Bottom of the lowest band, from local energies, in a body-centred orthorhombic lattice with space group Ima2

A particle in the infinite continuum has H = −∇² + V, where

V = −1.5 C₁ + C₂ + C₃
C₁ = sin x sin y
C₂ = cos y cos z
C₃ = cos 2x cos y sin z

The coordinates are the phases bᵢ·r of the conventional cell's reciprocal basis, so ∇² = ∂x² + 1.5∂y² + 2∂z², with energies in units of ħ²b₁²/2m. Reciprocal vectors G = (h, j, l) have integer entries with h + j + l even, and |G|² = h² + 1.5j² + 2l². Bound the least energy E₀, which is measured from V's mean.

Bounds are rounded outwards (lower ones down, upper ones up). Percentages come from the printed numbers.

Term by term V ≥ −(1.5×1 + 1×1 + 1×1) = −3.5, and subdividing the cell proves V ≥ v = −2.07. To improve on E₀ ≥ −2.07, write H = (∇ + ∇S)†·(∇ + ∇S) + ε, with S real and periodic. Here ε = V + ∇²S − |∇S|² is the local energy of exp(−S). The first term is nonnegative and annihilates exp(−S), so min ε ≤ E₀ ≤ max ε (Barta).

Build S from C₁, C₂ and C₃. Each symmetrized wave C below has −∇²C = tC, so its coefficient in ∇Cᵢ·∇Cⱼ is that in CᵢCⱼ times (tᵢ + tⱼ − t)/2.

wave | t | size at most
C₁ | 2.5 | 1
C₂ | 3.5 | 1
C₃ | 7.5 | 1
C₄ = cos 2x | 4 | 1
C₅ = cos 2y | 6 | 1
C₆ = cos 2z | 8 | 1
C₇ = sin x sin 2y cos z | 9 | 1
C₈ = sin x sin 2y sin z | 9 | 1
C₉ = cos 2x cos 2y | 10 | 1
C₁₀ = cos 2x sin 2z | 12 | 1
C₁₁ = cos 2y cos 2z | 14 | 1
C₁₂ = cos 4x | 16 | 1
C₁₃ = sin 3x sin 2y sin z | 17 | 1
C₁₄ = cos 2x cos 2y sin 2z | 18 | 1
C₁₅ = cos 4x cos 2y | 22 | 1
C₁₆ = cos 4x cos 2z | 24 | 1
C₁₇ = cos 4x cos 2y cos 2z | 30 | 1

C₁² = 1/4 − (1/4) C₄ − (1/4) C₅ + (1/4) C₉, so |∇C₁|² = 5/8 − (1/8) C₄ + (1/8) C₅ − (5/8) C₉
C₁C₂ = (1/2) C₇, so ∇C₁·∇C₂ = −(3/4) C₇
C₁C₃ = −(1/4) C₈ + (1/4) C₁₃, so ∇C₁·∇C₃ = −(1/8) C₈ − (7/8) C₁₃
C₂² = 1/4 + (1/4) C₅ + (1/4) C₆ + (1/4) C₁₁, so |∇C₂|² = 7/8 + (1/8) C₅ − (1/8) C₆ − (7/8) C₁₁
C₂C₃ = (1/4) C₁₀ + (1/4) C₁₄, so ∇C₂·∇C₃ = −(1/8) C₁₀ − (7/8) C₁₄
C₃² = 1/8 + (1/8) C₅ − (1/8) C₆ − (1/8) C₁₁ + (1/8) C₁₂ + (1/8) C₁₅ − (1/8) C₁₆ − (1/8) C₁₇, so |∇C₃|² = 15/16 + (9/16) C₅ − (7/16) C₆ − (1/16) C₁₁ − (1/16) C₁₂ − (7/16) C₁₅ + (9/16) C₁₆ + (15/16) C₁₇

For S = s₁C₁ + s₂C₂ + s₃C₃, ε has mean −0.625 s₁² − 0.875 s₂² − 0.9375 s₃², and its terms include C₁ times −1.5 − 2.5 s₁, C₂ times 1 − 3.5 s₂ and C₃ times 1 − 7.5 s₃.

The coefficients −0.6, 2/7 and 2/15 would make ∇²S cancel V. Tuned for a term-by-term estimate, S = −0.6 C₁ + 0.28 C₂ + 0.13 C₃ gives
ε = −0.30944375 + 0.02 C₂ + 0.025 C₃ + 0.045 C₄ − 0.06430625 C₅ + 0.01719375 C₆ − 0.252 C₇ − 0.0195 C₈ + 0.225 C₉ + 0.0091 C₁₀ + 0.06965625 C₁₁ + 0.00105625 C₁₂ − 0.1365 C₁₃ + 0.0637 C₁₄ + 0.00739375 C₁₅ − 0.00950625 C₁₆ − 0.01584375 C₁₇.
The waves add up to at most 0.9808 in size, so E₀ ≥ −1.291.

Tuned for the true minimum, S = −0.44 C₁ + 0.23 C₂ + 0.12 C₃ gives
ε = −0.1807875 − 0.4 C₁ + 0.195 C₂ + 0.1 C₃ + 0.0242 C₄ − 0.0389125 C₅ + 0.0129125 C₆ − 0.1518 C₇ − 0.0132 C₈ + 0.121 C₉ + 0.0069 C₁₀ + 0.0471875 C₁₁ + 0.0009 C₁₂ − 0.0924 C₁₃ + 0.0483 C₁₄ + 0.0063 C₁₅ − 0.0081 C₁₆ − 0.0135 C₁₇.
At (π/2, 0, π), ε ≈ −0.514, and subdivision proves −0.536 ≤ ε ≤ 0.46 everywhere.

Since min ε is concave in S, it can be maximized numerically, and then proved by subdivision. The listed waves join S in order of their terms' sizes in the last ε above. The shortfall is measured from the upper end of −0.2949 ≤ E₀ ≤ −0.2948, which Ritz's method and a Schur complement give in 516 fully symmetric functions (the ground state is positive, so it has that symmetry).

waves in S | rounded coefficients of C₁, C₂, C₃ | E₀ ≥ | relative shortfall | time
C₁, C₂ and C₃ | −0.45, 0.23, 0.12 | −0.534 | 81% | 0.1 s
+ C₇, C₉ | −0.51, 0.24, 0.12 | −0.481 | 63% | 0.2 s
+ C₁₁, C₁₃, C₁₄ | −0.56, 0.26, 0.13 | −0.402 | 36% | 0.5 s
+ C₄, C₅, C₆, C₈, C₁₇ | −0.55, 0.27, 0.13 | −0.346 | 17% | 4.2 s
+ C₁₀, C₁₂, C₁₅, C₁₆ | −0.54, 0.27, 0.13 | −0.339 | 15% | 0.6 s
+ 17 more from the previous row's ε | −0.57, 0.27, 0.13 | −0.312 | 5.8% | 0.99 s

Second-order perturbation theory gives −1.5²×(1/4)/2.5 − 1²×(1/4)/3.5 − 1²×(1/8)/7.5 ≈ −0.3131, which is provably too low, by about 6.2% of |E₀|.

Scale V by λ, and compare the first row's bound and relative shortfall with those of the Schur complement on the 8 functions of least t, which lowers λV among the rest to a floor proved afresh for each λ. Barta's bounds use the unrounded coefficients.

λ | E₀ at most | floor of λV | rounded coefficients in S | Barta | Schur
0.25 | −0.0194871 | −0.516 | −0.14, 0.069, 0.033 | −0.0444 (128%) | −0.0194885 (0.0072%)
1 | −0.2948 | −2.07 | −0.45, 0.23, 0.12 | −0.534 (81%) | −0.2962 (0.47%)
4 | −3.16 | −8.25 | −1.1, 0.62, 0.39 | −4.11 (30%) | −3.67 (16%)
16 | −20.6 | −33 | −2.3, 1.4, 1.1 | −23.1 (12%) | −31.5 (53%)

Barta's bound is the higher only at λ = 16.